Moment hierarchy for the spin-3/2 Heisenberg model on a modulated simple cubic lattice, J = (0.5, 0.4, 1)

Spins 3/2 sit on an infinite simple cubic lattice with a periodic pattern of couplings. Its 3D cell has four sites (A1 to A4), and A2(1,0,0) is A2 shifted by (1,0,0) cells. Each cell's twelve bonds form three symmetry classes:
class 1, J₁ = 0.5: A1–A2, A1–A2(1,0,0), A3–A4, A3–A4(0,1,0) (making chains)
class 2, J₂ = 0.4: A1–A2(0,−1,0), A1–A2(1,−1,0), A3–A4(−1,0,0), A3–A4(−1,1,0) (making chains)
class 3, J₃ = 1: A1–A3(1,0,1), A1–A4, A2–A3, A2–A4(0,1,1) (making chains)
H = Σ J Sᵢ·Sⱼ counts each bond once, with ħ = 1. Bound the ground-state energy per site, e.

Bounds and proved ranges are rounded outwards (lower ends down, upper ends up), and a tiny safety margin can shift even round values. Gaps and percentages come from the printed numbers.

Let c₁, c₂, c₃ be the means of ⟨S·S⟩ over each class. Then e = 0.5 c₁ + 0.4 c₂ + c₃. Squares give a first bound. Their four-spin terms cancel by S×S = iS, and an unbonded pair is given its extreme S·S.
Let S be A1's spin, and L₁ the sum over A2, A2(1,0,0), L₂ the sum over A2(0,−1,0), A2(1,−1,0) and L₃ the sum over A3(1,0,1), A4. For U = −6.33 S − 0.72 L₁ − 0.57 L₂ − 1.5 L₃ + iS×(0.48 L₁ + 0.38 L₂ + L₃) and V = 9.49 + S·(0.48 L₁ + 0.38 L₂ + L₃),
  0 ≤ U†·U + V² = 240.318475 + 23.3808 S·L₁ + 18.6618 S·L₂ + 46.63 S·L₃ + 1.3824 L₁² + 2.1888 L₁·L₂ + 5.76 L₁·L₃ + 0.8664 L₂² + 4.56 L₂·L₃ + 6L₃².
On average S·L₁ = 2c₁, S·L₂ = 2c₂, S·L₃ = 2c₃, L₁² ≤ 12, L₁·L₂ ≤ 9, L₁·L₃ ≤ 9, L₂² ≤ 12, L₂·L₃ ≤ 9 and L₃² ≤ 12, so 46.7616 c₁ + 37.3236 c₂ + 93.26 c₃ ≥ −451.883275.
Multiplying by 0.01069 gives e ≥ −4.83064 + R, with the remainder R = 0.00012 c₁ + 0.00102 c₂ + 0.00306 c₃ (rounded away from zero). Since c₁ ≥ −15/4, c₂ ≥ −15/4 and c₃ ≥ −15/4, R ≥ −0.01575. So e ≥ −4.8464.

Any state bounds e from above. These repeat a unit along the given cell vectors, perhaps with commuting or disjoint gates on top, so that interval arithmetic can evaluate them on the infinite lattice.
optimized unit | repeated by | e ≤
eight unentangled spins | (1,1,2) (1,0,0) (0,1,0) | −4.275 + 10⁻⁶
eight spins with 24 commuting gates exp(−iθSᶻSᶻ), one a bond, in local axes | (1,1,2) (1,0,0) (0,1,0) | −4.5650
two 8-site clusters | (1,1,0) (1,−1,0) (0,1,2) | −4.4692
one 8-site cluster joined by four 2-site gates | (1,1,2) (1,0,0) (0,1,0) | −4.5381

The matrix ⟨P†Q⟩ over any list of operators is positive semidefinite in every state. A ground state averaged over symmetries keeps its energy, so entries can be equated under translations and 8 point operations, and many vanish or coincide by spin symmetries and time reversal. Optimizing over the remaining entries, or moments, is a semidefinite program, whose dual certificate is verified in interval arithmetic. The list is centred on A1, with 1 included, and reach is the sum of an operator's sites' distances from the centre, in bonds. For example, with A1, A2, A2(0,−1,0) as sites 0 to 2, the matrix's real part, summed over components, includes
P \ Q | S₀ | S₁ | S₂ | iS₀×S₁ | iS₀×S₂
S₀ | 15/4 | c₁ | c₂ | −c₁ | −c₂
S₁ | c₁ | 15/4 | ⟨S₁·S₂⟩ | c₁ | 0
S₂ | c₂ | ⟨S₁·S₂⟩ | 15/4 | 0 | c₂
iS₀×S₁ | −c₁ | c₁ | 0 | 225/16 − c₁ − ⟨(S₀·S₁)²⟩ | (15/4)⟨S₁·S₂⟩ − Re⟨(S₀·S₁)(S₀·S₂)⟩
iS₀×S₂ | −c₂ | 0 | c₂ | (15/4)⟨S₁·S₂⟩ − Re⟨(S₀·S₁)(S₀·S₂)⟩ | 225/16 − c₂ − ⟨(S₀·S₂)²⟩

rung | operators added (how many) | moments | e ≥ | relative gap to −4.5650 | uncertified c₁, c₂, c₃ | seconds
1 | Sᵢ to reach 1 (7) | 10 | −7.1251 | 56% | −3.75, −3.75, −3.75 | <0.1
2 | Sᵢ to reach 2 (25) | 45 | −7.1251 | 56% | −3.75, −3.75, −3.75 | <0.1
3 | Sᵢ·Sⱼ on bonds to reach 3 (36) | 190 | −7.1251 | 56% | −3.75, −3.75, −3.75 | <0.1
4 | Sᵢ×Sⱼ on bonds to reach 1 (6) | 190 | −4.8209 | 5.6% | −2.42, −2.37, −2.66 | <0.1
5 | rank-2 SᵢSⱼ on bonds to reach 1 (6) | 190 | −4.8209 | 5.6% | −2.42, −2.37, −2.66 | <0.1
6 | products of spins two steps apart to reach 2 (99) | 962 | −4.6986 | 2.9% | −2.33, −2.28, −2.62 | 0.7
7 | three-spin products to reach 2 (60) | 1109 | −4.6911 | 2.8% | −2.33, −2.28, −2.61 | 1
8 | Sᵢ to reach 4 (129); Sᵢ×Sⱼ on bonds to reach 3 (36); rank-2 SᵢSⱼ on bonds to reach 3 (36) | 3850 | −4.6437 | 1.7% | −2.31, −2.26, −2.59 | 16
Rank 2 is the symmetric traceless part of the tensor product, and pairs two steps apart get all three products. Three-spin products live on connected triples, as Sᵢ(Sⱼ·Sₖ) and Sᵢ·(Sⱼ×Sₖ). The levels of a two-arm star require 2c₁ ≥ −6, but rungs 1, 2 and 3 have −7.50, −7.50 and −7.50. Rung 4 has −4.84.

Starting from rung 7's −4.6911, each group of operators is either dropped or extended by one shell, and the extensions' gains were used to choose rung 8:
operators | e ≥ if dropped | next reach (how many) | moments | e ≥ if extended
Sᵢ | −4.7917 | 3 (63) | 1845 | −4.6650
Sᵢ·Sⱼ on bonds | −4.6998 | 5 (114) | 2130 | −4.6906
Sᵢ×Sⱼ on bonds | −4.7155 | 3 (36) | 1811 | −4.6671
rank-2 SᵢSⱼ on bonds | −4.6911 | 3 (36) | 1811 | −4.6911
products of spins two steps apart | −4.8004 | not run | – | –
three-spin products | −4.6986 | not run | – | –
Dropping products of spins two steps apart costs most, 0.1093 or 87% of that rung's gap. Of the extensions that were run, that of Sᵢ gains most, 0.0261 or 21% of that rung's gap. Adding Sᵢ×Sⱼ on bonds gained 2.3042 at first, but only 0.0244 of that is lost by dropping them now.

Rung 8 raises the −4.8464 worked out above to −4.6437, with a separate certificate that isn't printed. So −4.6437 ≤ e ≤ −4.5650, which is 0.2900 to 0.3687 below the unentangled state's −4.275. Quantum Monte Carlo on 1024 sites at temperature 1/20 gives an uncertified −4.6086 ± 0.0009, 45% of the way from the lower bound to the upper. Minimizing and maximizing a mean under rung 7 and e ≤ −4.5650 bounds it too.
symmetry-averaged mean | rung 8, uncertified | best trial state | proved range
c₁ | −2.310 | −2.293 | −2.616 to −1.902
c₂ | −2.257 | −2.251 | −2.581 to −1.818
c₃ | −2.586 | −2.518 | −2.785 to −2.328
S·S on A1–A3 (2 steps) | 2.119 | not run | 1.764 to 2.248
S·S on A1–A1(1,0,0) (2 steps) | 2.071 | not run | 1.531 to 2.247
S·S on A1–A3(0,0,1) (3 steps) | −2.077 | not run | −2.506 to −1.392
S·S on A1–A4(−1,0,0) (3 steps) | −2.076 | not run | not run
S·S on A1–A2(0,0,1) (4 steps) | 2.071 | not run | not run

At other values of the spin S, rung 7 and a state with commuting gates, its repeating unit and angles chosen afresh for each row, give these bounds, beside the rung's uncertified means, all divided by S²:
S | e/S² ≥ | e/S² ≤ | relative gap | c₁ | c₂ | c₃ | S·S on A1–A3
1/2 | −2.5330 | −2.3224 | 9.1% | −1.07 | −0.99 | −1.60 | 0.84
1 | −2.1897 | −2.0974 | 4.4% | −1.05 | −1.01 | −1.26 | 0.93
2 | −2.0353 | −1.9956 | 2.0% | −1.03 | −1.01 | −1.12 | 0.96
5/2 | −2.0065 | −1.9760 | 1.5% | −1.02 | −1.01 | −1.09 | 0.97
3 | −1.9877 | −1.9631 | 1.3% | −1.02 | −1.01 | −1.08 | 0.98